Ten electrons in a three-dimensional parabolic dot

N = 10 electrons have H = Σ½(pᵢ² + rᵢ²) + ΣV(rᵢⱼ) on ℝ³, in oscillator units, with V = 4/r for each of 45 pair distances r. This is Hooke's atom with ω = 1/16 in atomic units. E is the ground-state energy.

Bounds are rounded outwards (lower ones down, upper ones up), and the constants in the Onsager bound in the safe direction. Gaps come from the printed numbers.

Filling shells gives 2 × 1.5 + 6 × 2.5 + 2 × 3.5 = 25 for V = 0, of which 23.5 is internal. Keeping fractions x of the internal kinetic energy and y of the trap leaves 23.5√(xy).

Tangent: convexity in r² gives 1/r ≥ 3/(2 × 3.6) − r²/(2 × 3.6³). Over 45 pairs that uses 10 × 4/3.6³ = 0.85734 of the trap, so E ≥ 1.5 + 23.5√0.14266 + 270/3.6, at least 85.37.

Pairs: give them 0.9 of the kinetic energy and 0.99 of the trap, as 1.8p²/10 + 0.99r²/20 + 4/r each. Its levels are certified to be at least 1.9151 if even and 1.9465 if odd, and the Young diagram [2⁵] allows the most even pairs, (45 − 15)/2 = 15. So E ≥ 1.5 + 23.5√(0.1 × 0.01) + 15 × 1.9151 + 30 × 1.9465 ≥ 89.36. Giving them everything, as Hall and Post do, yields 89.45, which is better.

Onsager: centre a countercharge 10 on the centre of mass, ρ = 0, filling a ball of radius 3.6. Its potential is at least 15(1 − ρ²/38.88)/3.6, and its self-energy is 60/3.6. Spreading each electron in a ball of radius 3.6/∛10 costs at most 0.9∛10/3.6. As field energy is positive, ΣV + 0.857339 × ½Σρᵢ² ≥ 4 × (25.0000 − 5.3861) up to rounding, so E ≥ 1.5 + 23.5√0.142661 + 78.4556, at least 88.83.

From above, average the C(12, 2) determinants of least quanta at internal frequency Ω. By relative quanta q, with 1/r in units of √(Ω/2π):
q | pairs | ⟨1/r⟩ | product
0 | 1555/176 | 2 | 17.670
1 | 585/22 | 4/3 | 35.455
2 | 475/88 | 7/6 | 6.297
3 | 45/11 | 1 | 4.091
4 | 15/176 | 11/12 | 0.078
The sum is 63.591, so the energy is 1.5 + 11.75(Ω + 1/Ω) + 101.477√Ω, and Ω = 0.35 gives E ≤ 99.22.

Relative to the shift 99.22 − 25, the gaps are 19% for the tangent, 13% for pairs and 14% for Onsager, so 89.45 ≤ E ≤ 99.22.

For other N:
N | free | tangent point | tangent bound | radius | Onsager | Ω | upper
5 | 10.5 | 3 | 26.08 | 3 | 25.82 | 0.44 | 29.91
9 | 21.5 | 3.5 | 71.22 | 3.5 | 73.56 | 0.35 | 82.61
11 | 28.5 | 3.75 | 100.48 | 3.7 | 105.21 | 0.34 | 116.95
20 | 60 | 4.45 | 275.43 | 4.45 | 298.93 | 0.27 | 322.57